The order of the low levels of BHeH⁶⁺ (line with spacings R and 3R/2, R = 1 bohr)

Two electrons move in the continuum around fixed nuclei: B, H and He lie on a line in that order, with spacings R and 3R/2, where R = 1. In atomic units Ĥ = h₁ + h₂ + 1/r₁₂, with h = −∇²/2 − 5/r_B − 1/r_H − 2/r_He. Energies omit the nuclear repulsion, 5/1 + 2/1.5 + 10/2.5 ≈ 10.333. The point group is C∞v, of whose rotations about the z axis only multiples of 45° are used to sort the states. Levels are numbered 1¹Σ⁺, 2¹Σ⁺, … in each sector. How much of their order can be proved?

Bounds are rounded outwards (lower ones down, upper ones up). Gaps come from the printed numbers.

The states of h below −2.06 are counted by the eigenvalues above 1 of its Birman–Schwinger kernel. Expanding that in 1518 Sturmians, with a bound on the rest, shows that eigenvalue number 19 is at most 0.951, so there are only 18: 8×σ + 4×π + δ. Gaussian orbitals |i⟩ approximate those, and 7×σ + 3×π + δ more allow for correlation. Bounds on their residuals prove h ≥ Σ eᵢ|i⟩⟨i| − 2.06(1 − P), where P projects on all 33. These are the main ones used below, with their radius about the centre of charge, their mean inverse distance from each kind of centre (which shows where they sit) and their e:

orbital | √⟨r²⟩ | ⟨1/r_B⟩ | ⟨1/r_H⟩ | ⟨1/r_He⟩ | e
1σ | 0.817 | 5.00 | 1.01 | 0.40 | −14.310
2σ | 0.881 | 1.19 | 1.76 | 0.66 | −5.807
1π | 1.20 | 1.29 | 0.88 | 0.41 | −4.757
3σ | 1.73 | 0.59 | 0.79 | 1.88 | −4.611
4σ | 1.6 | 1.30 | 0.63 | 0.37 | −4.386
2π | 1.7 | 0.65 | 0.74 | 0.61 | −3.085
5σ | 1.7 | 0.77 | 0.96 | 0.66 | −2.934
6σ | 1.9 | 0.68 | 0.72 | 0.73 | −2.742

Without repulsion a configuration has its bare energy, the sum of its e. A state with an electron outside P is only known to lie above −14.310 − 2.06 = −16.370, a ceiling on every bound from these orbitals. Bazley's projection restores part of the repulsion: by Cauchy–Schwarz, 1/r₁₂ is at least the operator that is (Q r₁₂ Q)⁻¹ on a set Q of configurations and 0 elsewhere, so that replacement lowers every level. Here Q holds all 1089 products, and the true Ĥ in the same space gives upper bounds (20 s). Each gap is relative to the level's distance below the one-electron ion at −14.307.

level | leading configuration (uncertified) | its bare energy | lower | upper | gap
1¹Σ⁺ | (1σ)² 98% | −14.310 − 14.310 = −28.620 | −25.862 | −25.640 | 2.0%
1³Σ⁺ | 1σ 2σ 92% | −14.310 − 5.807 = −20.117 | −19.190 | −19.180 | 0.21%
2¹Σ⁺ | 1σ 2σ 86% | −14.310 − 5.807 = −20.117 | −19.109 | −19.083 | 0.54%
2³Σ⁺ | 1σ 3σ 89% | −14.310 − 4.611 = −18.921 | −18.361 | −18.351 | 0.25%
3¹Σ⁺ | 1σ 3σ 83% | −14.310 − 4.611 = −18.921 | −18.306 | −18.280 | 0.65%
1³Π | 1σ 1π 96% | −14.310 − 4.757 = −19.067 | −17.984 | −17.968 | 0.44%
1¹Π | 1σ 1π 94% | −14.310 − 4.757 = −19.067 | −17.891 | −17.856 | 0.99%
3³Σ⁺ | 1σ 4σ 95% | −14.310 − 4.386 = −18.696 | −17.711 | −17.698 | 0.38%
4¹Σ⁺ | 1σ 4σ 93% | −14.310 − 4.386 = −18.696 | −17.586 | −17.548 | 1.2%
2³Π | 1σ 2π 94% | −14.310 − 3.085 = −17.395 | −16.811 | −16.787 | 0.97%
2¹Π | 1σ 2π 91% | −14.310 − 3.085 = −17.395 | −16.792 | −16.761 | 1.3%
4³Σ⁺ | 1σ 5σ 65% | −14.310 − 2.934 = −17.244 | −16.593 | −16.568 | 1.1%
5¹Σ⁺ | 1σ 5σ 65% | −14.310 − 2.934 = −17.244 | −16.584 | −16.555 | 1.3%
5³Σ⁺ | 1σ 6σ 66% | −14.310 − 2.742 = −17.052 | −16.462 | −16.425 | 1.7%

The same calculation puts every other level at −16.402 or above, so exactly 5·1 + 2·2 + 5·3 + 2·6 = 36 states lie lower, counting each level's spin and spatial degeneracy. The proved order is 1¹Σ⁺ < 1³Σ⁺ < 2¹Σ⁺ < 2³Σ⁺ < 3¹Σ⁺ < 1³Π < 1¹Π < 3³Σ⁺ < 4¹Σ⁺ < {2³Π, 2¹Π} < {4³Σ⁺, 5¹Σ⁺} < 5³Σ⁺, with overlapping enclosures in braces. Repulsion puts 3¹Σ⁺ below 1¹Π, although 1σ 3σ starts 0.146 above 1σ 1π.

Separate Temple–Lehmann bounds with correlated Gaussians narrow 1¹Σ⁺ to [−25.6501755, −25.6501603], 1³Σ⁺ to [−19.182505, −19.181718], 2¹Σ⁺ to [−19.0874, −19.0855], 3¹Σ⁺ to [−18.2862, −18.2824], 1³Π to [−17.970650, −17.970012] and 4¹Σ⁺ to [−17.5562, −17.5521].

Where one configuration makes up at least half of both a triplet and a singlet of the same symmetry, the best of these enclosures test Hund's rule. The means are those of the pure configuration in each spin:

configuration | levels | ⟨r₁₂⟩ | ⟨1/r₁₂⟩ | singlet − triplet | lower level
1σ 2σ | 1³Σ⁺, 2¹Σ⁺ | 1.19, 1.15 | 1.02, 1.19 | [0.094318, 0.097005] | triplet
1σ 3σ | 2³Σ⁺, 3¹Σ⁺ | 2.25, 2.24 | 0.553, 0.598 | [0.0648, 0.0786] | triplet
1σ 1π | 1³Π, 1¹Π | 1.04, 0.980 | 1.16, 1.35 | [0.079012, 0.114650] | triplet
1σ 4σ | 3³Σ⁺, 4¹Σ⁺ | 1.17, 1.14 | 1.03, 1.24 | [0.1418, 0.1589] | triplet
1σ 2π | 2³Π, 2¹Π | 1.95, 1.94 | 0.627, 0.656 | [−0.005, 0.050] | undecided
1σ 5σ | 4³Σ⁺, 5¹Σ⁺ | 1.73, 1.72 | 0.740, 0.776 | [−0.016, 0.038] | undecided